A Landau-level droplet of nine spin-polarized fermions at L = 75 with Gaussian repulsion: bounds from smaller clusters

Nine spin-polarized fermions in the plane are restricted to one Landau level, with orbitals of angular momentum 0, 1, 2, … and total angular momentum L = 75, which leaves 11,648 states. A pair of relative angular momentum m (odd) has the energy V_m = (9/10)^m, as for a Gaussian potential in the lowest level. Bound the least interaction energy E.

Bounds are rounded outwards (lower ones down, upper ones up), the certificate's constant down, and the first term of each S(x) up. Gaps come from the printed numbers.

The energy is Σ V_m n_m, where n_m ≥ 0 is the mean number of pairs with that m, so conditions on the n_m bound it from below. The m of the 36 pairs sum to 9/2 times the part of L that isn't in the centre of mass, so Σ m n_m ≤ 9·75/2 = 337.5, a mean m ≤ 75/8. The optimum, on the convex hull of V_m, is n₉ = 29.25 and n₁₁ = 6.75, with V₉ ≈ 0.38742 and V₁₁ ≈ 0.31381, so E ≥ 29.25·0.38742 + 6.75·0.31381 → 13.45.

The guiding-centre structure factor at wave number √x is a mean square. Averaged over directions, that says S(x) = 4.5 exp(x/2) + Σ n_m L_m(x) ≥ 0, with Laguerre's L_m. With the first term rounded up, that optimum has S(0.4) ≈ 5.5 + 29.25·(−0.492) + 6.75·(−0.445) ≈ −11.9. Imposing it at 19 points up to x = 5 gives 15.92, at n₁ ≈ 7.64, n₅ ≈ 4.19, n₇ ≈ 0.764, n₉ ≈ 6.58, n₁₃ ≈ 4.07 and n₁₅ ≈ 12.76 (rounded afterwards). The rounded certificate is V_m ≥ 0.7592 − 0.0297 m + 0.252 L_m(0.3) + 0.00477 L_m(2) + 0.000443 L_m(4) + 0.0000847 L_m(5) for m = 1, 3, …, 75, so E ≥ 36·0.7592 − 0.0297·337.5 − 0.252·5.23 − 0.00477·12.24 − 0.000443·33.26 − 0.0000847·54.83 ≥ 15.91. The unrounded certificate, which isn't printed, proves the stronger 15.92.

Clusters give another bound. Let e_k(M) be the least energy of k particles with angular momentum M. Any k of the nine have the same energy per pair as the whole, and a mean internal M ≤ 75(k − 1)/8, so the lower convex hull of e_k over all M ≤ 75 bounds that energy. Only M near the mean are listed, but the hull also takes in the others, bounded by diagonalization or by the hull for k − 1.
k = 3, mean M ≤ 75/4: for M = 14 to 23, e₃ ≥ 1.5152, 1.3897, 1.3897, 1.3093, 1.1914, 1.1914, 1.1313, 1.0214, 1.0214, 0.9774. The hull rests on M = 18 and 21, so E ≥ (36/3)·[(3/4)·1.1914 + (1/4)·1.0214] ≥ 13.78.
k = 4, mean M ≤ 225/8: for M = 24 to 33, e₄ ≥ 2.8208, 2.7197, 2.5977, 2.5977, 2.5064, 2.4156, 2.3004, 2.3004, 2.2299, 2.1493. The hull rests on M = 26 and 30, so E ≥ (36/6)·[(15/32)·2.5977 + (17/32)·2.3004] ≥ 14.63.

From above, the best single configuration, in the orbitals 2, 3, 7, 8, 9, 10, 11, 12, 13, has n₁, n₃, …, n₁₅ ≈ 5.57, 4.39, 3.91, 3.25, 3.71, 3.53, 2.75, 2.14 and, from all its unrounded n_m, E ≤ 16.65. Diagonalization gives 5.52, 4.03, 3.00, 3.59, 3.87, 3.55, 3.39, 2.93 and E ≤ 16.31.
bound | largest matrix | E ≥ | gap/16.31 | time
pairs | 1 | 13.45 | 18% | –
pairs and S(x) | 1 | 15.92 | 2.4% | 50 ms
k = 3 | 44 | 13.78 | 16% | 20 ms
k = 4 | 511 | 14.63 | 10% | 0.3 s

For L = 72 to 77, the best of these methods, rerun at each L, put E in [16.32, 16.67], [16.18, 16.63], [16.05, 16.48], [15.92, 16.31], [15.78, 16.14], [15.65, 16.00].